Two fermions and an impurity in a one-dimensional trap

Two identical fermions A of mass 1 and an atom B of mass 4 move on a continuous line, each in a harmonic trap with ħ = ω = 1. Pairs repel by gδ(x − x′), with g(AB) = 1. E is the lowest level of even parity of the internal motion, without the centre of mass's ½.

Bounds are rounded outwards (lower ones down, upper ones up). Gaps come from the printed numbers.

In mass-scaled coordinates this is a plane oscillator, where a pair of reduced mass μ makes a δ line of strength γ = g√μ: 1√(4/5) = 0.89443 for AB. Each ordering fills a wedge of angle φ, with cos²φ = (1/2) × (4/5)/1² = 2/5 (50.768°) for AAB and cos²φ = (4/5) × (4/5)/4² = 1/25 (78.463°) for ABA. Free levels are 3, 5, 5, 7, 7, 7, 9, 9, …, and hard cores on all three pairs give 1 + 180°/50.768° in AAB, so 3 ≤ E ≤ 4.546.

In the free state with (1, 1) quanta along and across AA, √π V = 2 × 0.89443 × 18/25 ≈ 1.288, so first order estimates 3 + 1.288/√π = 3.727.

Weinstein weakens each line by letting it act on only n Hermite modes. With G their free resolvent, each negative eigenvalue of 1/γ + G(ε) is a level lifted above ε. Take ε = 3.18 and the mode exp(−x²/2), which leaves 2.68 for the motion across. On one line G = Γ(−1.09)/2Γ(−0.59) = −1.4747. Between lines √π G = Σⱼ C(2j, j) 4⁻ʲ cos²ʲφ/(2j + 1 − ε):
AB and the other AB: −1/2.18 − (1/50)/0.18 + (3/5000)/1.82 + 2.00×10⁻⁵/3.82 + 7.00×10⁻⁷/5.82 + …, so the whole series gives G = −0.3213.
On the normalized difference of the AB modes, 1/γ + G = 1.1180 − 1.4747 + 0.3213 ≈ −0.035. Of one free level under 3.18, none can stay, so E ≥ 3.18. At 3.23, 0.296 lifts zero of one, too few.

Rayleigh–Ritz with polynomials in each wedge's polar coordinates gives upper bounds. Gaps are relative to the shift from 3, about 0.557.
n | trial functions | lower | upper | gap | time
1 | 3 | 3.18 | 4.37 | 214% | 40 ms
2 | 10 | 3.556 | 3.574 | 3.2% | 40 ms
4 | 36 | 3.557096 | 3.557114 | 0.0032% | 50 ms
8 | 78 | 3.55711090 | 3.55711167 | 0.00014% | 60 ms
So 3.55711090 ≤ E ≤ 3.55711167.

The same methods enclose the other low levels of this symmetry.
level | free | bounds (lower at n = 8) | all cores hard
second | 5 | [5.079043, 5.079044] | 1 + 360°/78.463° ≈ 5.588 in ABA
third | 5 | [5.515156, 5.515161] | 3 + 180°/50.768° ≈ 6.546 in AAB
fourth | 7 | [7.068144, 7.068146] | 3 + 360°/78.463° ≈ 7.588 in ABA
fifth | 7 | [7.275329, 7.275330] | 1 + 360°/50.768° ≈ 8.091 in AAB
sixth | 7 | [7.486934, 7.486944] | 5 + 180°/50.768° ≈ 8.546 in AAB

Scaling all couplings:
g(AB) | lower at n = 16 | upper
0.1 | 3.0707204 | 3.0707205
0.5 | 3.3175247 | 3.3175248
2 | 3.8734848 | 3.8734851
10 | 4.3995885 | 4.3995890